Ground state of a quantum graph with one independent loop and eight Dirichlet ends

The wires are AB, AC, AD, CE, DN, EF, FG, FI, GH, HJ, JK, JM, KL, LN, CO, DO, EO, GO, HO, KO, LO, NO of length 1. On each, the Hamiltonian is −d²/dx². At an end marked O, ψ = 0. At the vertices A to N, ψ is continuous and its outgoing slopes add up to zero. Bound the lowest level λ₁.

Bounds are rounded outwards (lower ones down, upper ones up), and the tabulated energies are rounded up. Gaps come from the printed bounds.

The total length is 22, and cutting AB, FI or JM would isolate a part from O, so rearrangement onto an interval with one free end gives λ₁ ≥ π²/1936 ≥ 0.00509.

The torsion function w solves −w″ = 1. Its vertex values, named after the vertices, obey Σ(own − neighbour's)/ℓ = Σℓ/2, summed over a vertex's wires, of lengths ℓ:

6A − 2B − 2C − 2D = 3
−2A + 2B = 1
−2A + 6C − 2E = 3
−2A + 6D − 2N = 3
−2C + 6E − 2F = 3
−2E + 6F − 2G − 2I = 3
−2F + 6G − 2H = 3
−2G + 6H − 2J = 3
−2F + 2I = 1
−2H + 6J − 2K − 2M = 3
−2J + 6K − 2L = 3
−2K + 6L − 2N = 3
−2J + 2M = 1
−2D − 2L + 6N = 3

So (A, B, C, D, E, F, G, H, I, J, K, L, M, N) = (100, 115, 73, 67, 74, 104, 74, 73, 119, 100, 67, 56, 115, 56)/30.

wire | ℓ | w, with x from the first end | maximum | ∫w | ∫w²
AB | 1 | 10/3 + x − x²/2 | 23/6 at B | 11/3 | 13.47
AC | 1 | 10/3 − 2x/5 − x²/2 | 10/3 at A | 89/30 | 8.87
AD | 1 | 10/3 − 3x/5 − x²/2 | 10/3 at A | 43/15 | 8.32
CE | 1 | 73/30 + 8x/15 − x²/2 | 2.576 at x = 8/15 | 38/15 | 6.42
DN | 1 | 67/30 + 2x/15 − x²/2 | 2.242 at x = 2/15 | 32/15 | 4.56
EF | 1 | 37/15 + 3x/2 − x²/2 | 52/15 at F | 61/20 | 9.39
FG | 1 | 52/15 − x/2 − x²/2 | 52/15 at F | 61/20 | 9.39
FI | 1 | 52/15 + x − x²/2 | 119/30 at I | 19/5 | 14.46
GH | 1 | 37/15 + 7x/15 − x²/2 | 2.576 at x = 7/15 | 38/15 | 6.42
HJ | 1 | 73/30 + 7x/5 − x²/2 | 10/3 at J | 89/30 | 8.87
JK | 1 | 10/3 − 3x/5 − x²/2 | 10/3 at J | 43/15 | 8.32
JM | 1 | 10/3 + x − x²/2 | 23/6 at M | 11/3 | 13.47
KL | 1 | 67/30 + 2x/15 − x²/2 | 2.242 at x = 2/15 | 32/15 | 4.56
LN | 1 | 28/15 + x/2 − x²/2 | 1.992 at x = 1/2 | 39/20 | 3.80
CO | 1 | 73/30 − 29x/15 − x²/2 | 73/30 at C | 13/10 | 2.18
DO | 1 | 67/30 − 26x/15 − x²/2 | 67/30 at D | 6/5 | 1.86
EO | 1 | 37/15 − 59x/30 − x²/2 | 37/15 at E | 1.3167 | 2.24
GO | 1 | 37/15 − 59x/30 − x²/2 | 37/15 at G | 1.3167 | 2.24
HO | 1 | 73/30 − 29x/15 − x²/2 | 73/30 at H | 13/10 | 2.18
KO | 1 | 67/30 − 26x/15 − x²/2 | 67/30 at K | 6/5 | 1.86
LO | 1 | 28/15 − 41x/30 − x²/2 | 28/15 at L | 1.0167 | 1.33
NO | 1 | 28/15 − 41x/30 − x²/2 | 28/15 at N | 1.0167 | 1.33

For a positive function, the least value of −w″/w is a lower bound (Barta), so λ₁ ≥ 1/max w ≥ 0.2521. As a trial state, w gives λ₁ ≤ ∫w/∫w² ≈ 49.850/135.54, at most 0.3678.

Grounding one more vertex (ψ = 0 there) gives a lowest level of at most λ₂. The new torsion function peaks at 3.750 for A, 3.790 for B, 3.747 for C, 3.818 for D, 3.670 for E, 3.480 for F, 3.670 for G, 3.747 for H, 3.651 for I, 3.750 for J, 3.818 for K, 3.898 for L, 3.790 for M and 3.898 for N. With F grounded it has A = 146/49, B = 341/98, C = 183/98, D = 205/98, E = 55/49, G = 55/49, H = 183/98, I = 1/2, J = 146/49, K = 205/98, L = 88/49, M = 341/98, N = 88/49 and peaks at B and at M, so Barta gives λ₂ ≥ 0.287.

The energy of w is 49.850/135.54 ≈ 0.3678, and its variance is 22/135.54 − 0.3678² ≈ 0.02704. Temple's inequality needs λ₂ above that energy, so 0.287 is of no use with w. Each further step solves −v″ = w and replaces w by v. The table gives its energy and variance, and Temple's bound both with λ₂ ≥ 0.287 and with λ₂ ≥ 0.472, which an exact count of levels proves.

step | upper | variance | lower, with 0.287 | with 0.472 | smaller gap/upper | time so far
1 | 0.3678 | 0.02704 | no bound | 0.1082 | 71% | <1 ms
2 | 0.3571 | 0.00083 | no bound | 0.3498 | 2.0% | 4 ms
3 | 0.3559 | 0.00013 | no bound | 0.3547 | 0.34% | 7 ms
4 | 0.35555 | 3.7×10⁻⁵ | no bound | 0.35523 | 0.090% | 10 ms